The order of the levels of a Woods–Saxon model of the protons in ⁵²Cr

In the continuum in three dimensions, H = −21∇² + V(r), in MeV and fm, with V(r) = −54/(1 + e^(1.5(r − 4.7))). The spin–orbit term −0.7(ℓ·s)V′/r is added, and so is the field of a uniformly charged ball of radius 4.7, which is 33/r outside it. The parameters are round model values. A level's label starts with its number of radial nodes plus one. In what order do the bound levels come, as 24 spin-½ particles fill them, and how short a proof does each step have?

Bounds are rounded outwards (lower ones down, upper ones up), and each staircase's heights away from the curve that it bounds, sometimes with an extra margin. Gaps between levels come from the printed numbers.

At a fixed energy ε, the reduced radial function obeys w″ = Qw, with Q = ℓ(ℓ + 1)/r² + (U − ε)/21 and U the whole potential. By Sturm's theorem its zeros count the sector's levels below ε, and raising Q can only remove zeros. So a staircase above Q can prove that one level is below ε, and a staircase below Q that the next is above. The table lists consecutive levels from a validated integration, with the running number of states. It then gives the gap to the next level, between the middles of their intervals and relative to the lower one's binding energy, a separating ε, and the fewest steps found for the two staircases, with at most 60 each and round radii.

level | E between | states | gap | ε | steps
1s1/2 | −33.74 and −33.73 | 2 | 24% | −31 | 4 + 2
1p3/2 | −25.64 and −25.63 | 6 | 8.6% | −24.5 | 26 + 22
1p1/2 | −23.43 and −23.42 | 8 | 29% | −20 | 10 + 7
1d5/2 | −16.73 and −16.72 | 14 | 25% | −15 | 19 + 7
2s1/2 | −12.565 and −12.564 | 16 | 4.0% | – | none found
1d3/2 | −12.065 and −12.064 | 20 | 40% | −10 | 17 + 9
1f7/2 | −7.285 and −7.284 | 28 | 60% | −5 | 15 + 23
2p3/2 | −2.882 and −2.881 | 32 | 81% | −1.7 | 45 + 43
2p1/2 | −0.5430 and −0.5429 | 34 | – | – | –
In this model the 24 particles leave four places free in 1f7/2.

Two of these pairs of staircases are written out below. On a step of height ±k², let a be k times its length. Then y = w′/w becomes k(y + k tanh a)/(k + y tanh a) for +k², and k(y − k tan a)/(k + y tan a) for −k². w starts at zero, and the last step adds a zero if it's entered with y < −k. A wall is an infinitely high step, which starts w at zero or ends the count. Each row gives the radius where a step ends, its height (proved in interval arithmetic), a, the new y and the zeros so far. The proof itself uses unrounded a and y.

For 1d5/2 < −15, ℓ = 2 and ℓ·s = 1, and a staircase above Q must give at least one zero:
r | height | a | y | zeros
0.8 | wall | – | ∞ | 0
1.25 | 8.013 | 1.274 | 3.311 | 0
1.6 | 2.475 | 0.5506 | 1.995 | 0
1.85 | 0.978 | 0.2472 | 1.501 | 0
2.1 | 0.388 | 0.1557 | 1.164 | 0
2.35 | −0.002 | 0.01118 | 0.9012 | 0
2.6 | −0.269 | 0.1297 | 0.6796 | 0
2.85 | −0.454 | 0.1684 | 0.4823 | 0
3.1 | −0.579 | 0.1902 | 0.2993 | 0
3.7 | −0.656 | 0.4860 | −0.1076 | 0
3.9 | −0.604 | 0.1554 | −0.2344 | 0
4.1 | −0.517 | 0.1438 | −0.3553 | 0
4.3 | −0.403 | 0.1270 | −0.4699 | 0
4.5 | −0.264 | 0.1028 | −0.5774 | 0
4.7 | −0.109 | 0.06603 | −0.6776 | 0
4.9 | 0.056 | 0.04733 | −0.7708 | 0
5.2 | 0.301 | 0.1646 | −0.8838 | 0
5.7 | 0.635 | 0.3984 | −1.004 | 0
∞ | 0.988 | – | k ≈ 0.9940 | 1

For 2s1/2 > −15, ℓ = 0 and ℓ·s = 0, and a staircase below Q must give at most one zero:
r | height | a | y | zeros
3.6 | −1.36 | 4.198 | 0.6586 | 1
4.1 | −1.04 | 0.5099 | 0.06488 | 1
4.5 | −0.74 | 0.3441 | −0.2370 | 1
4.9 | −0.42 | 0.2592 | −0.4528 | 1
5.3 | −0.06 | 0.09798 | −0.5827 | 1
6.1 | 0.26 | 0.4079 | −0.6908 | 1
∞ | 0.69 | – | k ≈ 0.8307 | 1

For 1d3/2 < −10, ℓ = 2 and ℓ·s = −3/2, and a staircase above Q must give at least one zero:
r | height | a | y | zeros
0.77 | wall | – | ∞ | 0
1.2 | 8.544 | 1.257 | 3.438 | 0
1.55 | 2.594 | 0.5637 | 2.038 | 0
1.85 | 0.931 | 0.2895 | 1.448 | 0
2.1 | 0.199 | 0.1115 | 1.101 | 0
2.35 | −0.178 | 0.1055 | 0.8276 | 0
2.6 | −0.427 | 0.1634 | 0.5956 | 0
2.85 | −0.59 | 0.1920 | 0.3878 | 0
3.5 | −0.687 | 0.5388 | −0.08413 | 0
3.8 | −0.583 | 0.2291 | −0.2691 | 0
4 | −0.478 | 0.1383 | −0.3862 | 0
4.2 | −0.351 | 0.1185 | −0.4952 | 0
4.4 | −0.21 | 0.09165 | −0.5965 | 0
4.7 | 0.012 | 0.03286 | −0.7221 | 0
5.1 | 0.286 | 0.2139 | −0.8517 | 0
5.8 | 0.606 | 0.5449 | −1.019 | 0
∞ | 0.764 | – | k ≈ 0.8741 | 1

For 1f7/2 > −10, ℓ = 3 and ℓ·s = 3/2, and a staircase below Q must give no zeros:
r | height | a | y | zeros
1.85 | 1.892 | 2.545 | 1.393 | 0
2.35 | 0.563 | 0.3752 | 0.9977 | 0
2.75 | −0.005 | 0.02828 | 0.7116 | 0
3.1 | −0.304 | 0.1930 | 0.4823 | 0
4.4 | −0.518 | 0.9356 | −0.2589 | 0
4.7 | −0.339 | 0.1747 | −0.3924 | 0
5.1 | −0.148 | 0.1539 | −0.5371 | 0
5.6 | 0.152 | 0.1949 | −0.6287 | 0
∞ | 0.476 | – | k ≈ 0.6899 | 0